The Hartree–Fock weight in CAs⁻, from energy moments

CAs⁻ has a bond of 1.71 Å, with z pointing from C to As. Ĥ is the Coulomb Hamiltonian of 10 electrons (30 more are frozen) in 8 orbitals: 8σ² 9σ² 10σ² 4π⁴ of Hartree–Fock (RHF) in aug-cc-pVDZ, and the 3 virtual combinations closest to the STO-3G space. Its rounded integrals define a finite-basis problem, not the continuum one. Energies are in mEh, with totals counted from E(RHF) = −2271.962 Eh. The Fock levels are 8σ −679, 9σ −349 (60% on As), 10σ −157 (64% on C), 4π −117 (64% on As), 5π 408 (64% on C) and 11σ 739 (55% on As). Percentages are uncertified weights of orbitals on atoms and, below, of vectors in excitations i → a of the RHF determinant (only the largest are listed).

ψ is the lowest of 328 ¹A₁ states (in C₂v), with energy E₀. Bound w = |⟨Φ|ψ⟩|², for the RHF determinant Φ, from its Lanczos coefficients a_k (diagonal) and b_k, which encode its energy moments, and a sharp floor under the second level. Bounds are rounded outwards. Widths are taken from the printed bounds; other table entries, intermediate steps and diagnostics use unrounded values.

As exceptions, (V/D)², the share of the variance and the share of the slack come from the printed numbers.

The second ¹A₁ level (92% 4π → 5π), rounded down, is β = 143. A verified Cholesky factorization of Ĥ − β plus a rank-one term proves that only ψ lies below it (this step needs the whole matrix, and is not timed below). So w is Φ's whole weight below 143. These are the heaviest excitations in ψ, each with the norm V and mean energy D of its part of ĤΦ, and the first-order weight (V/D)² (all uncertified):
excitation | coupling V | energy D | (V/D)² | weight in ψ
4π² → 5π² | 210 | 899 | 0.055 | 0.046
10σ 4π → 5π 11σ | 176 | 1141 | 0.024 | 0.012
8σ 4π → 5π 11σ | 133 | 1552 | 0.0073 | 0.0056
9σ² → 5π² | 82 | 1011 | 0.0066 | 0.0054
4π → 5π | 0 | – | 0 | 0.0034

Their V² make up 79% of the variance, b₁² = 354.92². With a₁ = 0, Cantelli's inequality gives w ≥ 143²/(143² + 354.92²) ≈ 0.139. Next, a₂ = 1459.29, so the Ritz values are 729.645 ∓ √(729.645² + 354.92²) = −81.74 and 1541.03. As E₀ is below the first, averaging (Ĥ − 1541.03)² in Φ gives w ≤ (354.92² + 1541.03²)/1622.77² ≈ 0.950 (Gauss). For the other side, the pivots of the Lanczos matrix minus β start from d₁ = −143, with d₂ = 1459.29 − 143 + 354.92²/143 = 2197.2. Closing the chain with a* = β + b₂²/d₂ = 143 + 697.53²/2197.2 = 364.4 makes β an eigenvalue, with the levels −173.2, 143 and 1853.9 (Gauss–Radau) and the lowest eigenvector (1, −0.4879, 0.6330). No spectrum with these moments has less weight below β (Chebyshev–Markov–Stieltjes), so w ≥ 1/(1 + 0.4879² + 0.6330²) ≈ 0.610.

Repeating this for 10 steps (0.7 ms to find a_k and b_k), the lowest levels also enclose E₀ (Lehmann, Ritz). The last column uses the uncertified w = 0.91235:
k | a_k | b_k | d_k | a* | E₀ ≥ | E₀ ≤ | w ≥ | w ≤ | width/(1 − w)
1 | 0 | 355 | −143 | −738 | −880.9 | 0 | 0.139 | 1 | 9.8
2 | 1459 | 698 | 2197 | 364 | −173.2 | −81.7 | 0.610 | 0.950 | 3.9
3 | 2255 | 1038 | 1891 | 713 | −113.1 | −93.6 | 0.823 | 0.930 | 1.2
4 | 2487 | 1263 | 1774 | 1043 | −102.6 | −96.5 | 0.881 | 0.922 | 0.47
5 | 2715 | 1326 | 1672 | 1195 | −99.9 | −97.6 | 0.899 | 0.918 | 0.22
6 | 2947 | 1258 | 1753 | 1045 | −98.89 | −98.13 | 0.9077 | 0.9148 | 0.081
7 | 2234 | 986 | 1189 | 960 | −98.60 | −98.33 | 0.9105 | 0.9134 | 0.033
8 | 2089 | 1050 | 1129 | 1120 | −98.51 | −98.40 | 0.9114 | 0.9128 | 0.016
9 | 2948 | 1419 | 1828 | 1244 | −98.470 | −98.430 | 0.91195 | 0.91250 | 0.0063
10 | 2770 | 934 | 1526 | 715 | −98.452 | −98.440 | 0.91221 | 0.91239 | 0.0021

At k = 3, 84% of the slack is in the lower bound, whose spectrum puts 0.12 at 143. The true second level has no weight, and the heaviest excited levels have 0.0097 at 270 (63% 4π → 5π), 0.013 at 606 (48% 4π² → 5π²) and 0.0064 at 1471 (15% 9σ 10σ 4π → 5π 11σ²), uncertified. Lowering β to 22 or −50 would leave w ≥ 0.629 or 0.208. Knowing E₀ = −98.44 would give Eckart's w ≥ 143/241.44 ≈ 0.592, and Gordon's w ≤ 1/(1 + (98.44/354.92)²) ≈ 0.929, and then [0.866, 0.919] at k = 2, [0.900, 0.915] at k = 3 and [0.9084, 0.9133] at k = 4.

Varying C–As, with new orbitals each time:
C–As | b₁ | a₂ | b₂ | β | w ≥ (Cantelli) | w at k = 2 | w later | heaviest excitation
1.50 Å | 346 | 1598 | 707 | 221 | 0.289 | [0.749, 0.959] | [0.9317, 0.9341] at k = 6 | 3.8% 4π² → 5π²
1.71 Å | 355 | 1459 | 698 | 143 | 0.139 | [0.610, 0.950] | [0.9105, 0.9134] at k = 7 | 4.6% 4π² → 5π²
2.00 Å | 363 | 1280 | 699 | 52 | 0.020 | [0.344, 0.935] | [0.8657, 0.8690] at k = 9 | 5.8% 4π² → 5π²
2.30 Å | 355 | 1119 | 704 | −21 | none | [0.100, 0.923] | [0.7707, 0.7729] at k = 12 | 6.3% 4π² → 5π²
2.70 Å | 260 | 871 | 565 | −82 | none | [0, 0.930] | [0.4201, 0.4238] at k = 15 | 22% 10σ 4π → 5π 11σ

So w falls at each step from 1.50 Å to 2.70 Å.